Rydberg blockade on a 14-site patch of the triangular lattice, at detuning Δ = 0

14 atoms sit on a triangular grid of spacing 1 (dots are empty):
 .   1   .   2
   .   3   4   .
 5   6   7   .
   .   8   9  10
 .  11  12   .
  13   .  14   .
A radius of 1.3 blockades 19 pairs: 1–3, 2–4, 3–4, 3–6, 3–7, 4–7, 5–6, 6–7, 6–8, 7–8, 7–9, 8–9, 8–11, 8–12, 9–10, 9–12, 11–12, 11–13, 12–14. No such pair may be doubly excited. In units of half the Rabi frequency, H = −Σ σˣᵢ − Δk on the allowed configurations, where k counts excited atoms and Δ = 0. Bound the lowest energy E₀.

Bounds, including those on Hψ/ψ, ⟨k⟩ and the cliques' levels, are rounded outwards (lower ones down, upper ones up). Widths come from the printed bounds.

Keeping the blockade only inside the cliques {1,3}, {2,4}, {5}, {6,7,8}, {9,10}, {11,13}, {12,14} enlarges the space, which can only lower the energy. Each clique is then a superatom whose drive grows as √size, with lowest level −√3 > −1.733, −√2 > −1.415 and −√1 = −1, so E₀ ≥ −1.733 − 5×1.415 − 1 = −9.808.

Off-diagonal elements are ≤ 0, so E₀ ≥ min Hψ/ψ for any ψ > 0 (Barta). The N(k) configurations with k excitations leave at most F(k) atoms free to be excited. Take ψ = 0.71ᵏ. Then Hψ/ψ (last column) is lowest for an excited set that leaves the most free:
k | N | such a set | its free atoms | F | −k/0.71 − 0.71F ≥
0 | 1 | {} | {1…14} | 14 | −9.94
1 | 14 | {1} | {2,4…14} | 12 | −9.93
2 | 72 | {1,2} | {5…14} | 10 | −9.92
3 | 180 | {1,2,5} | {7…14} | 8 | −9.91
4 | 240 | {1,2,5,10} | {7,8,11,12,13,14} | 6 | −9.9
5 | 170 | {1,2,5,7,10} | {11,12,13,14} | 4 | −9.89
6 | 57 | {1,2,5,7,10,13} | {12,14} | 2 | −9.88
7 | 6 | {1,2,5,7,10,11,14} | {} | 0 | −9.86
So this ψ gives E₀ ≥ −9.94. From above, ψ = 0.7ᵏ weights the rows by N×0.49ᵏ ≈ 1, 6.86, 17.3, 21.2, 13.8, 4.80, 0.789, 0.0407. The unrounded weights give ⟨k⟩ ≥ 2.877, so E₀ ≤ −(2/0.7)⟨k⟩ ≤ −8.22.

Now let ψ be any function of k. Barta gives E₀ ≥ −9.9 if every ratio r(k) = ψ(k+1)/ψ(k) has F(k)r(k) ≤ 9.9 − k/r(k−1). Rounding each down:
  r(0) = 9.9/14 → 0.7071
  r(1) = (9.9 − 1/0.7071)/12 → 0.7071
  r(2) = (9.9 − 2/0.7071)/10 → 0.7071
  r(3) = (9.9 − 3/0.7071)/8 → 0.7071
  r(4) = (9.9 − 4/0.7071)/6 → 0.7071
  r(5) = (9.9 − 5/0.7071)/4 → 0.7072
  r(6) = (9.9 − 6/0.7072)/2 → 0.7079
and finally 9.9 − 7/0.7079 ≈ 0.012 ≥ 0. This is a tridiagonal eigenproblem with squared off-diagonals (k+1)F(k) = 14, 24, 30, 32, 30, 24, 14. Rayleigh's upper bound replaces F(k) by its mean (k+1)N(k+1)/N(k), giving 14, 2²×72/14 ≈ 20.6, 3²×180/72 ≈ 22.5, 4²×240/180 ≈ 21.3, 5²×170/240 ≈ 17.7, 6²×57/170 ≈ 12.1, 7²×6/57 ≈ 5.16.

Or each excited atom brings its own factor:
atoms | neighbours | factor | true occupation ≈
1, 14 | 1: {3} | 0.82 | 0.39
2, 13 | 2: {4} | 0.82 | 0.35
5, 10 | 5: {6} | 0.83 | 0.40
4, 11 | 4: {2,3,7} | 0.57 | 0.12
3, 12 | 3: {1,4,6,7} | 0.57 | 0.08
6, 9 | 6: {3,5,7,8} | 0.56 | 0.07
7, 8 | 7: {3,4,6,8,9} | 0.59 | 0.13
Of the 740 configurations, none is worse than the first of these three:
  none excited, all free: −4×0.82 − 4×0.57 − 2×0.83 − 2×0.56 − 2×0.59 ≥ −9.520
  {1,4,6,9,11,14} excited, none free: −2/0.82 − 2/0.57 − 2/0.56 ≥ −9.520
  {1,2,5,7,10,12,13} excited, none free: −3/0.82 − 2/0.83 − 1/0.59 − 1/0.57 ≥ −9.518
So E₀ ≥ −9.520, against −9.94 with one factor.

Barta's and Rayleigh's bounds, each optimized separately, with parameters counted after symmetry and widths relative to the 8.5577 that driving provably gains:
  ψ(k), from the two tridiagonal eigenvalues (7 parameters): [−9.8995, −8.2399], 19%
  a factor per excited atom (7 parameters): [−9.5190, −8.5373], 11%
  × a function of k (13 parameters): [−9.0713, −8.5397], 6.2%
  × a factor per free atom (17 parameters): [−8.6902, −8.5566], 1.6%
  × pair factors at distance 2 in the blockade graph (30 parameters): [−8.6537, −8.5568], 1.1%
  eigenvector (all 740 configurations): [−8.5578, −8.5577]

Eigenvectors also give E₀ ≥ −7.8318 at Δ = −0.25 and −9.3733 at 0.25. By concavity in Δ, the ground state's ⟨k⟩ lies between 4(8.5577 − 7.8318) = 2.9036 and 4(9.3733 − 8.5577) = 3.2624.